Exactly solvable pieces for the spin-2 Heisenberg model on a bond-depleted simple cubic lattice, J = (1, −2/3, 3/4, −3/4)

Spins 2 sit on an infinite simple cubic lattice with 1/6 of its bonds removed. Its 3D cell has six sites (A1, A2, B1, B2, C1, C2), and C1(1,0,0) is C1 shifted by (1,0,0) cells. Each cell's 15 bonds form four symmetry classes:
class 1, J₁ = 1: A1–C1, A1–C1(1,0,0), A1–C1(0,1,0), A1–C1(1,1,0), A2–C2, A2–C2(−1,0,0), A2–C2(0,1,0), A2–C2(−1,1,0) (making sheets)
class 2, J₂ = −2/3: B1–B2, B1–B2(1,0,0), B1–B2(0,1,0), B1–B2(1,1,0) (making sheets)
class 3, J₃ = 3/4: A1–B1, A2–B2 (making dimers)
class 4, J₄ = −3/4: A1–A2(0,0,−1) (making dimers)
H = Σ J Sᵢ·Sⱼ counts each bond once, with ħ = 1. Bound the ground-state energy per site, e.

Decimal bounds are rounded outwards (lower ones down, upper ones up). Gaps and percentages come from the printed numbers.

Let cₖ be the mean of ⟨S·S⟩ over class k. The classes have 4/3, 2/3, 1/3 and 1/6 bonds per site, so e = (4/3)c₁ − (4/9)c₂ + (1/4)c₃ − (1/8)c₄. An operator inequality on a small piece, averaged over its symmetry copies, constrains c₁, c₂, c₃ and c₄ in any state. Minimizing e under such constraints gives a lower bound. A piece's sites are numbered as listed, and a sum of spins shares its letter with its quantum number.

Single bonds allow −6 ≤ c₁, c₂, c₃, c₄ ≤ 4, so e ≥ −106/9, with the optimum c = (−6, 4, −6, 4).

Stars.
(a) On the four-arm star {A1, C1, C1(1,0,0), C1(0,1,0), C1(1,1,0)}, K = S₂+S₃+S₄+S₅ and T = S₁+K give S₁·K = (1/2)T(T+1) − (1/2)K(K+1) − 3, with minimum −18 at (K, T) = (8, 6) (next −16 at (7, 5), then −14 at (6, 4)). Its four bonds of class 1 give 4c₁ ≥ −18, which the last optimum's −24 violates.
(b) On the five-arm star {A1, B1, C1, C1(1,0,0), C1(0,1,0), C1(1,1,0)}, K = S₂+…+S₆ and T = S₁+K give S₁·K = (1/2)T(T+1) − (1/2)K(K+1) − 3, with minimum −22 at (K, T) = (10, 8) (next −20 at (9, 7), then −18 at (8, 6)). Its bonds 1–3, 1–4, 1–5, 1–6 (class 1) and 1–2 (class 3) give 4c₁ + c₃ ≥ −22, which the last optimum's −30 violates.
By c₂ ≤ 4, c₄ ≤ 4, (a) and (b), e = (4/9)(−c₂) + (1/8)(−c₄) + (1/12)(4c₁) + (1/4)(4c₁ + c₃) ≥ −16/9 − 1/2 − 3/2 − 11/2 = −167/18, now at c = (−9/2, 4, −4, 4).

Complete multipartite pieces.
(c) On the square {A1, A1(1,0,0), C1(1,0,0), C1(1,1,0)} (opposite corners first), K = S₁+S₂, L = S₃+S₄ and T = K+L give K·L = (1/2)T(T+1) − (1/2)L(L+1) − (1/2)K(K+1), with minimum −20 at (K, L, T) = (4, 4, 0) (next −19 at (4, 4, 1)). Its four bonds of class 1 give 4c₁ ≥ −20, which the last optimum's −18 satisfies.
They gain nothing, as c = (−9/2, 4, −4, 4) still satisfies both inequalities kept for these pieces. The other is 4c₂ ≥ −20, from equal weights on the square {B1, B1(1,0,0), B2(1,0,0), B2(1,1,0)} (opposite corners first).

Trial states give upper bounds.
Put B1, B2, C1 and C2 down and A1 and A2 up in every cell. Then 8 of 8, 0 of 4, 2 of 2 and 0 of 1 bonds are antiparallel, so c = (−4, 4, −4, 4) and e ≤ −155/18 < −8.6111.
On each antiparallel bond, with i up and j down, now apply exp(−2iθ SˣᵢSʸⱼ), and write s = sin θ, u = cos θ. These gates commute, and a partner of spin S shortens a site's mean spin by u^(2S). Summing 2S over a site's partners gives m = 20 (A1, A2), 4 (B1, B2) and 16 (C1, C2). With g = uᵐ⁻¹, a gated bond's ⟨S·S⟩ is multiplied by gᵢgⱼ + s(gᵢ + gⱼ), and any other's by u^(2S) for each partner that its ends don't share:
  c₁ = −4u³⁴ − 4su¹⁵ − 4su¹⁹
  c₂ = 4u⁸
  c₃ = −4u²² − 4su³ − 4su¹⁹
  c₄ = 4u⁴⁰
At s = 0.05, c ≈ (−4.2249, 3.9601, −4.2859, 3.8047) and e ≤ −8.9403.

Each row keeps the pieces above it, except in the last column. Gaps run from the exact fractions above to the −8.9403 of the gated state, relative to its magnitude.
pieces added | inequalities kept for these pieces (the strongest for each left side) | e ≥ | gap | e ≥ from these and single bonds
single bonds | 8 | −11.7778 | 32% | −11.7778
stars | 18 | −9.2778 | 3.8% | −9.2778
complete multipartite pieces | 2 | −9.2778 | 3.8% | −10.4445
The last column also rests on:
  for complete multipartite pieces, e = (4/9)(−c₂) + (1/4)c₃ + (1/8)(−c₄) + (1/3)(4c₁) ≥ −16/9 − 3/2 − 1/2 − 20/3 = −94/9
Of the inequalities kept in all rows together, 16 aren't printed above, as no bound in the table needs them.

So −9.2778 ≤ e ≤ −8.9403. The gated state leaves slack 0.0399 in c₂ ≤ 4, 0.1953 in c₄ ≤ 4, 1.1004 in (a) and 0.8145 in (b). Multiplied by 4/9, 1/8, 1/12 and 1/4, that is 5.3%, 7.2%, 27.2% and 60.3% of the gap of 0.3375. With e ≤ −8.9403, single bonds and the lettered inequalities force −4.500 ≤ c₁ ≤ −3.871; c₂ ≥ 3.240; c₃ ≤ −2.650; c₄ ≥ 1.300.